Choosing moments to bound the energy of 9,10-diphenylanthracene in the Hubbard model

The molecule is C₂₆H₁₈, with the SMILES c1ccc(-c2c3ccccc3c(-c3ccccc3)c3ccccc23)cc1. Its 26 carbons, numbered in that order, have one π orbital each, and the 30 bonds are 1–2–…–18, 19–20–21–22–23–24, 25–26, 1–26, 4–25, 5–24, 6–11, 12–19, 13–18 and 19–24. The Hamiltonian is H = −t Σ hᵢⱼ + U Σ nᵢ↑nᵢ↓, where hᵢⱼ = Σσ (c†ᵢσ cⱼσ + h.c.) hops along a bond. Here t = 1 and U = 3, so energies are in units of t.

E₀ is the lowest energy of this finite lattice model with 26 π electrons. Which of 11 families of constraints raise a lower bound on it most?

Bounds are rounded outwards (lower ones down, upper ones up), and in the table of candidates, shares between 1.5% and 2% are rounded down. Unless stated otherwise, gaps and percentages come from the printed numbers.

The Hückel levels are ±2.562, ±2.170, ±2 (twice), ±1.562, ±1.481, ±1 (six times) and ±0.311, so 26 free electrons close a shell below a gap of 0.622, at a total of −36.17. With the interaction, the best determinant found, which breaks spin symmetry with |n↑ − n↓| up to 0.59, gives E₀ ≤ −17.549, and a matrix-product state of bond dimension 200 gives E₀ ≤ −20.465. Their difference, 2.916, serves as the correlation energy.

A ground state makes the matrix ⟨A†B⟩ positive semidefinite for A, B in any list of operators, and has ⟨A†(Σnᵢ − 26)⟩ = 0, so the least ⟨H⟩ under these conditions is a lower bound. The first list has 1, cᵢσ, nᵢ, nᵢ↑nᵢ↓, cᵢ↑cᵢ↓, the spins Sᵢ and their adjoints. Averaging over spin rotations, particle–hole conjugation and the 16 permutations of the atoms that preserve H leaves 367 unknown moments, and the bound is −36.171, which up to rounding is no better than dropping the interaction. No state has the optimal moments found. They make atom 4 empty, single and double with probabilities p₀ = 0.000, p₁ = 1.000 and p₂ = 0.000, for which Cauchy–Schwarz limits √(⟨h₃₄⟩² + ⟨h₄₅⟩² + ⟨h₄,₂₅⟩²) to √(8p₁)(√p₀ + √p₂) = 0.00, yet they have √(1.206² + 0.825² + 1.206²) = 1.89.

At atom 4 the equations of motion are
  [c₄↑, H] = −c₃↑ − c₅↑ − c₂₅↑ + 3n₄↓c₄↑,
  [n₄↓c₄↑, H] = 3n₄↓c₄↑ − (n₄↓c₃↑ − S⁻₄c₃↓ + c†₃↓c₄↑c₄↓) − (n₄↓c₅↑ − S⁻₄c₅↓ + c†₅↓c₄↑c₄↓) − (n₄↓c₂₅↑ − S⁻₄c₂₅↓ + c†₂₅↓c₄↑c₄↓).
They suggest some of these 11 candidates, each taken together with adjoints, spin-rotated images and i ↔ j:
- Hubbard operators: nᵢ↓cᵢ↑ on the 26 atoms
- bond hops: c†ᵢσ cⱼσ′ on the 30 bonds
- bond pairs: cᵢσ cⱼσ′ on the 30 bonds
- spin-dressed electrons: Sᶻᵢcⱼ↑ + S⁻ᵢcⱼ↓ on the 30 bonds
- charge-dressed electrons: nᵢcⱼ↑ on the 30 bonds
- pair-dressed holes: c†ⱼ↓cᵢ↑cᵢ↓ on the 30 bonds
- spin-3/2 operators: S⁺ᵢcⱼ↓ on the 30 bonds
- spin-dressed Hubbard operators: Sᶻᵢ(nⱼ↓ − ½)cⱼ↑ + S⁻ᵢ(nⱼ↑ − ½)cⱼ↓ on the 30 bonds
- distant pair dressings: c†ₖ↓cᵢ↑cᵢ↓ on the 42 pairs i, k two bonds apart
- distant hops: c†ᵢσ cₖσ′ on the 42 pairs i, k two bonds apart
- two-site density matrices: ρ ⪰ 0 on the 30 bonds

Each round tries every candidate left. The table gives the share of the remaining gap that it closes, and the best is kept. A row ends when its family is kept, and too large means over 3500 moments. We stop after six rounds. Figures for sets whose bounds aren't printed use unrounded values.

candidate | round 1 | round 2 | round 3 | round 4 | round 5 | round 6
Hubbard operators | 88%
bond hops | 79% | 0% | 6% | 8% | 0.1% | too large
bond pairs | 43% | 0% | 0% | 0% | 0% | 0%
spin-dressed electrons | 0% | 51%
charge-dressed electrons | 56% | 21% | 3% | 3% | 1.5% | too large
pair-dressed holes | 44% | 7% | 1% | 1.8% | 1% | too large
spin-3/2 operators | 0% | 0% | 10% | 17%
spin-dressed Hubbard operators | 0% | 24% | 17%
distant pair dressings | 0% | 2% | 4% | 7% | 7%
distant hops | 0% | 0% | 5% | 7% | 0% | too large
two-site density matrices | 29% | 0% | 0% | 11% | 1.5% | 2%

round | added | moments | largest block | seconds for the kept set | E₀ ≥ | gap/correlation energy
1 | Hubbard operators | 477 | 16 | 0.3 | −22.384 | 66%
2 | spin-dressed electrons | 924 | 32 | 0.7 | −21.402 | 32%
3 | spin-dressed Hubbard operators | 1642 | 48 | 3.1 | −21.247 | 27%
4 | spin-3/2 operators | 1793 | 48 | 3.3 | −21.114 | 22%
5 | distant pair dressings | 3302 | 69 | 14 | −21.069 | 21%
6 | two-site density matrices | 3302 | 69 | 14 | −21.056 | 20%

The spin-dressed electrons work together with the Hubbard operators: they raise the bound by under 0.001 in round 1, but by 0.982 in round 2. Once the Hubbard operators are in, the gain from bond hops falls from 12.450 to under 0.001. Leaving one family out of the final set multiplies its gap by 8.0 (Hubbard operators), 2.2 (spin-dressed electrons), 1.37 (spin-dressed Hubbard operators), 1.10 (spin-3/2 operators), 1.08 (distant pair dressings) and 1.02 (two-site density matrices).

Here are some uncertified moments of the optima found, beside the symmetry-averaged trial state's. Spin correlations are left out where the energy needn't fix them yet.

moment | round 1 | round 2 | round 6 | trial state
⟨n₁↑n₁↓⟩ | 0.117 | 0.130 | 0.137 | 0.145
⟨n₂↑n₂↓⟩ | 0.121 | 0.132 | 0.139 | 0.145
⟨n₃↑n₃↓⟩ | 0.113 | 0.128 | 0.136 | 0.145
⟨n₄↑n₄↓⟩ | 0.135 | 0.148 | 0.157 | 0.163
⟨n₅↑n₅↓⟩ | 0.118 | 0.138 | 0.147 | 0.159
⟨n₆↑n₆↓⟩ | 0.133 | 0.148 | 0.156 | 0.168
⟨n₇↑n₇↓⟩ | 0.113 | 0.127 | 0.135 | 0.142
⟨h₁₂⟩ | 1.142 | 1.143 | 1.151 | 1.161
⟨h₂₃⟩ | 1.183 | 1.184 | 1.192 | 1.190
⟨h₃₄⟩ | 1.035 | 1.051 | 1.061 | 1.098
⟨h₄₅⟩ | 0.855 | 0.813 | 0.822 | 0.712
⟨h₅₆⟩ | 0.926 | 0.952 | 0.960 | 0.999
⟨h₆₇⟩ | 1.031 | 1.010 | 1.018 | 0.962
⟨h₆,₁₁⟩ | 0.929 | 0.929 | 0.941 | 0.958
⟨S₁·S₂⟩ | – | −0.322 | −0.290 | −0.278
⟨S₂·S₃⟩ | – | −0.340 | −0.310 | −0.291
⟨S₃·S₄⟩ | – | −0.279 | −0.242 | −0.240
⟨S₄·S₅⟩ | – | −0.194 | −0.155 | −0.093
⟨S₅·S₆⟩ | – | −0.243 | −0.208 | −0.191
⟨S₆·S₇⟩ | – | −0.261 | −0.229 | −0.181

With the multipliers checked in interval arithmetic, the families kept give −21.056 ≤ E₀ ≤ −20.465. For other values of U, here is the bracket with the first list and Hubbard operators, and the share of it that one more family closes.

U | 1 | 2 | 4 | 8 | 16
E₀ ≤ | −30.029 | −24.793 | −16.974 | −9.529 | −4.937
E₀ ≥ | −30.414 | −25.920 | −19.571 | −12.649 | −7.111
bond hops | 0% | 0% | 0% | 0% | 0%
bond pairs | 0% | 0% | 0% | 0% | 0%
spin-dressed electrons | 43% | 51% | 49% | 50% | 53%
charge-dressed electrons | 19% | 21% | 20% | 19% | 16%
pair-dressed holes | 8% | 8% | 6% | 4% | 2%
spin-3/2 operators | 0% | 0% | 0% | 0% | 0%
spin-dressed Hubbard operators | 17% | 21% | 27% | 44% | 55%
distant pair dressings | 6% | 4% | 2% | 0.4% | 0.1%
distant hops | 0% | 0% | 0% | 0% | 0%
two-site density matrices | 0% | 0% | 0% | 0% | 0%